Proving the ground-state spin of a star with 5 arms as a site energy varies

The six sites have one orbital each, and the five bonds are 1–2, 1–3, 1–4, 1–5 and 1–6. The Hamiltonian is H = −t Σ hᵢⱼ + U Σ nᵢ↑nᵢ↓, where hᵢⱼ = Σσ (c†ᵢσ cⱼσ + h.c.) hops along a bond. Here t = 1 and U = 12, so energies are in units of t.

Let H(λ) be this Hamiltonian with the energy of sites 2, 3 and 4 raised by λ. E(S) is the finite model's lowest energy with five electrons and total spin S. Which spin is lowest at each point of 2 ≤ λ ≤ 6?

Lower bounds are rounded down, intervals where the spin is proved are rounded inwards, and those that contain a crossing outwards. Percentages come from the printed intervals.

Values on a grid prove nothing in between, but each E is a minimum of functions linear in λ, and so is concave. It therefore lies above the chord through any two lower bounds, between their points, and below the straight line ⟨H(λ)⟩ of any one trial state, whose slope is that state's occupation of the shifted sites. The lower bounds below come from verified Cholesky factorizations (the numbers of multiplets are 210 for S = 1/2 and 84 for S = 3/2; 0.1 s in all), and the lines from the lowest state at each point, rounded upwards.

λ | E(1/2) ≥ | line above E(1/2) | E(3/2) ≥ | line above E(3/2) | other spins ≥
2 | 2.2381 | −2.2713 + 2.2548λ | 2.3004 | −2.1479 + 2.2242λ | 2.8225
3 | 4.4341 | −2.0014 + 2.1452λ | 4.4664 | −1.8833 + 2.1166λ | 5.1110
4 | 6.5412 | −1.7537 + 2.0738λ | 6.5469 | −1.6499 + 2.0493λ | 7.2984
4.5 | 7.5710 | −1.637 + 2.0463λ | 7.5650 | −1.5421 + 2.0239λ | 8.3674
5 | 8.5880 | −1.521 + 2.0219λ | 8.5712 | −1.4356 + 2.0014λ | 9.4248
6 | 10.5871 | −1.2731 + 1.9768λ | 10.5518 | −1.2081 + 1.96λ | 11.5143

The lines above E(3/2) from λ = 5 and 6 meet at λ ≈ 5.49517, at a height of 9.5624. The nearest rival chord, under E(1/2), is at 9.5779 there and clears both ends too, so S = 3/2 on that whole interval. Between λ = 4 and 4.5, the chord under E(3/2) minus the line −1.7537 + 2.0738λ above E(1/2) goes from 0.0054 to −0.0134, which gives S = 1/2 from 4 up to 4.14. Between λ = 4.5 and 4, the chord under E(1/2) minus the line −1.5421 + 2.0239λ above E(3/2) goes from 0.00555 to −0.0123, which gives S = 3/2 from 4.5 down to 4.35. The points were chosen one at a time, each near the middle of a long stretch that was still open. Using every interval's chords and the lines from its two ends, they decide this much:

point added | proved | share of the range left open
2 and 6 | S = 1/2 on (2, 2.32); S = 3/2 on (5.73, 6) | 85%
4 | S = 1/2 on (2, 2.47) and (3.9, 4.07); S = 3/2 on (5.45, 6) | 70%
3 | S = 1/2 on (2, 4.07); S = 3/2 on (5.45, 6) | 35%
5 | S = 1/2 on (2, 4.1); S = 3/2 on (4.64, 6) | 14%
4.5 | S = 1/2 on (2, 4.14); S = 3/2 on (4.35, 6) | 5.3%

The doublet and the quartet cross somewhere in 4.14 ≤ λ ≤ 4.35. At λ = 4 their lines' slopes are 2.0738 and 2.0493, so raising λ favours the quartet.